Ground state of a quantum tree with nine Dirichlet ends

The wires are AB, AC, BD, CE, DO, GO, GO, HO of length 1; CF, DG, EH, FI, AO, BO, EO, FO, HO of length 2. On each, the Hamiltonian is −d²/dx². At an end marked O, ψ = 0. At the vertices A to I, ψ is continuous and its outgoing slopes add up to zero. Bound the lowest level λ₁.

Bounds are rounded outwards (lower ones down, upper ones up), and the tabulated energies are rounded up. Gaps come from the printed bounds.

The total length is 26, and cutting FI would isolate a part from O, so rearrangement onto an interval with one free end gives λ₁ ≥ π²/2704 ≥ 0.00365.

The torsion function w solves −w″ = 1. Its vertex values, named after the vertices, obey Σ(own − neighbour's)/ℓ = Σℓ/2, summed over a vertex's wires, of lengths ℓ:

5A − 2B − 2C = 4
−2A + 5B − 2D = 4
−2A + 5C − 2E − F = 4
−2B + 5D − G = 4
−2C + 4E − H = 5
−C + 3F − I = 6
−D + 5G = 4
−E + 4H = 5
−F + I = 2

So (A, B, C, D, E, F, G, H, I) = (3156, 2484, 4060, 1708, 3287, 4722, 880, 1663, 6068)/673.

wire | ℓ | w, with x from the first end | maximum | ∫w | ∫w²
AB | 1 | 3156/673 − 671x/1346 − x²/2 | 4.689 at A | 4.27 | 18.3
AC | 1 | 3156/673 + 2481x/1346 − x²/2 | 6.033 at C | 5.44 | 29.8
BD | 1 | 2484/673 − 879x/1346 − x²/2 | 3.691 at B | 3.20 | 10.3
CE | 1 | 4060/673 − 873x/1346 − x²/2 | 6.033 at C | 5.54 | 30.8
CF | 2 | 4060/673 + 1004x/673 − x²/2 | 7.145 at x = 1004/673 | 13.72 | 94.3
DG | 2 | 1708/673 + 259x/673 − x²/2 | 2.612 at x = 259/673 | 4.51 | 10.5
EH | 2 | 3287/673 − 139x/673 − x²/2 | 4.884 at E | 8.02 | 33.2
FI | 2 | 4722/673 + 2x − x²/2 | 9.016 at I | 16.70 | 140.1
AO | 2 | 3156/673 − 905x/673 − x²/2 | 4.689 at A | 5.36 | 18.1
BO | 2 | 2484/673 − 569x/673 − x²/2 | 3.691 at B | 4.36 | 11.8
DO | 1 | 1708/673 − 2743x/1346 − x²/2 | 2.538 at D | 1.35 | 2.4
EO | 2 | 3287/673 − 1941x/1346 − x²/2 | 4.884 at E | 5.55 | 19.4
FO | 2 | 4722/673 − 1688x/673 − x²/2 | 7.016 at F | 7.68 | 37.8
GO | 1 | 880/673 − 1087x/1346 − x²/2 | 1.308 at G | 0.74 | 0.7
GO | 1 | 880/673 − 1087x/1346 − x²/2 | 1.308 at G | 0.74 | 0.7
HO | 2 | 1663/673 − 317x/1346 − x²/2 | 2.471 at H | 3.14 | 6.0
HO | 1 | 1663/673 − 2653x/1346 − x²/2 | 2.471 at H | 1.32 | 2.2

For a positive function, the least value of −w″/w is a lower bound (Barta), so λ₁ ≥ 1/max w ≥ 0.1109. As a trial state, w gives λ₁ ≤ ∫w/∫w² ≈ 91.64/466.4, at most 0.1965.

Grounding one more vertex (ψ = 0 there) gives a lowest level of at most λ₂. The new torsion function peaks at 7.650 for A, 8.456 for B, 6 for C, 8.821 for D, 7.625 for E, 3.756 for F, 8.991 for G, 8.770 for H and 4.951 for I. With F grounded it has A = 15648/4459, B = 13932/4459, C = 16270/4459, D = 10264/4459, E = 16109/4459, G = 5620/4459, H = 9601/4459, I = 2 and peaks on CE, so Barta gives λ₂ ≥ 0.266.

With more digits, the energy of w is 91.637/466.41 ≈ 0.19647, and its variance is 26/466.41 − 0.19647² ≈ 0.01714. Temple's bound is 0.19647 − 0.01714/(0.266 − 0.19647), which leaves nothing. Each further step solves −v″ = w and replaces w by v. The table gives its energy and variance, and Temple's bound both with λ₂ ≥ 0.266 and with λ₂ ≥ 0.385, which an exact count of levels proves.

step | upper | variance | lower, with 0.266 | with 0.385 | smaller gap/upper | time so far
1 | 0.1965 | 0.01714 | no bound | 0.1055 | 46% | <1 ms
2 | 0.17164 | 0.001145 | 0.1595 | 0.1662 | 3.2% | 2 ms
3 | 0.16778 | 0.000192 | 0.16582 | 0.16689 | 0.53% | 5 ms
4 | 0.167083 | 3.5×10⁻⁵ | 0.16672 | 0.16692 | 0.098% | 8 ms